Rydberg blockade on a king's graph with vacancies (14 atoms), at detuning Δ = −1

14 atoms sit on a square grid of spacing 1 (dots are empty):
  1  2  3  4
  5  .  6  7
  .  8  9 10
 11 12 13 14
A radius of 1.6 blockades 30 pairs. No such pair may be doubly excited. In units of half the Rabi frequency, H = −Σ σˣᵢ − Δk on the allowed configurations, where k counts excited atoms and Δ = −1. Bound the lowest energy E₀.

Bounds, including those on Hψ/ψ, ⟨k⟩ and the cliques' levels, are rounded outwards (lower ones down, upper ones up). Widths come from the printed bounds.

Keeping the blockade only inside the cliques {1,2,5}, {3,4,6,7}, {8,11,12}, {9,10,13,14} enlarges the space, which can only lower the energy. Each clique is then a superatom whose drive grows as √size, with lowest level −(−1 + √(1 + 4×4))/2 > −1.562 and −(−1 + √(1 + 4×3))/2 > −1.303, so E₀ ≥ −2×1.562 − 2×1.303 = −5.73.

Off-diagonal elements are ≤ 0, so E₀ ≥ min Hψ/ψ for any ψ > 0 (Barta). The N(k) configurations with k excitations leave at most F(k) atoms free to be excited. Take ψ = 0.43ᵏ. Then Hψ/ψ (last column) is lowest for an excited set that leaves the most free:
k | N | such a set | its free atoms | F | −k/0.43 + k − 0.43F ≥
0 | 1 | {} | {1…14} | 14 | −6.02
1 | 14 | {1} | {3,4,6…14} | 11 | −6.06
2 | 61 | {1,11} | {3,4,6,7,9,10,13,14} | 8 | −6.1
3 | 100 | {1,3,11} | {9,10,13,14} | 4 | −5.7
4 | 53 | {1,3,8,10} | {} | 0 | −5.31
So this ψ gives E₀ ≥ −6.10. From above, ψ = 0.4ᵏ weights the rows by N×0.16ᵏ ≈ 1, 2.24, 1.56, 0.410, 0.0347. The unrounded weights give ⟨k⟩ ≥ 1.283, so E₀ ≤ −(−1 + 2/0.4)⟨k⟩ ≤ −5.13.

Now let ψ be any function of k. Barta gives E₀ ≥ −5.99 if every ratio r(k) = ψ(k+1)/ψ(k) has F(k)r(k) ≤ 5.99 + k − k/r(k−1). Rounding each down:
  r(0) = 5.99/14 → 0.4278
  r(1) = (5.99 + 1 − 1/0.4278)/11 → 0.4229
  r(2) = (5.99 + 2 − 2/0.4229)/8 → 0.4075
  r(3) = (5.99 + 3 − 3/0.4075)/4 → 0.407
and finally 5.99 + 4 − 4/0.407 ≈ 0.16 ≥ 0. This is a tridiagonal eigenproblem with squared off-diagonals (k+1)F(k) = 14, 22, 24, 16. Rayleigh's upper bound replaces F(k) by its mean (k+1)N(k+1)/N(k), giving 14, 2²×61/14 ≈ 17.4, 3²×100/61 ≈ 14.8, 4²×53/100 ≈ 8.48.

Or each excited atom brings its own factor:
atoms | neighbours | factor | true occupation ≈
1 | 1: {2,5} | 0.43 | 0.14
11 | 11: {8,12} | 0.5 | 0.16
4 | 4: {3,6,7} | 0.39 | 0.13
5 | 5: {1,2,8} | 0.43 | 0.11
14 | 14: {9,10,13} | 0.41 | 0.13
2 | 2: {1,3,5,6} | 0.43 | 0.08
3 | 3: {2,4,6,7} | 0.39 | 0.09
12 | 12: {8,9,11,13} | 0.41 | 0.09
7 | 7: {3,4,6,9,10} | 0.39 | 0.07
10 | 10: {6,7,9,13,14} | 0.41 | 0.08
13 | 13: {8,9,10,12,14} | 0.35 | 0.07
8 | 8: {5,6,9,11,12,13} | 0.41 | 0.05
6 | 6: {2,3,4,7,8,9,10} | 0.39 | 0.05
9 | 9: {6,7,8,10,12,13,14} | 0.35 | 0.04
Of the 229 configurations, none is worse than the first of these three:
  {5,7,12,14} excited, none free: 4 − 1/0.43 − 1/0.39 − 2/0.41 ≥ −5.768
  {5,6,12,14} excited, none free: 4 − 1/0.43 − 1/0.39 − 2/0.41 ≥ −5.768
  {4,5,12,14} excited, none free: 4 − 1/0.39 − 1/0.43 − 2/0.41 ≥ −5.768
So E₀ ≥ −5.768, against −6.10 with one factor.

Barta's and Rayleigh's bounds, each optimized separately, with parameters counted after symmetry and widths relative to the 5.2153 that driving provably gains:
  ψ(k), from the two tridiagonal eigenvalues (4 parameters): [−5.9855, −5.1420], 16%
  a factor per excited atom (14 parameters): [−5.7151, −5.2079], 9.7%
  × a function of k (17 parameters): [−5.4611, −5.2097], 4.8%
  × a factor per free atom (27 parameters): [−5.2517, −5.2151], 0.70%
  × pair factors at distance 2 in the blockade graph (54 parameters, 0.1 s): [−5.2358, −5.2152], 0.39%
  eigenvector (all 229 configurations): [−5.2154, −5.2153]

Elsewhere ψ(k) gives [−3.02, −2.79] at Δ = −4, [−7.82, −6.62] at Δ = 0, [−12.89, −11.35] at Δ = 2 and [−80.80, −80.42] at Δ = 20. For large Δ the ends approach −4Δ − 16/Δ and −4Δ − 8.48/Δ.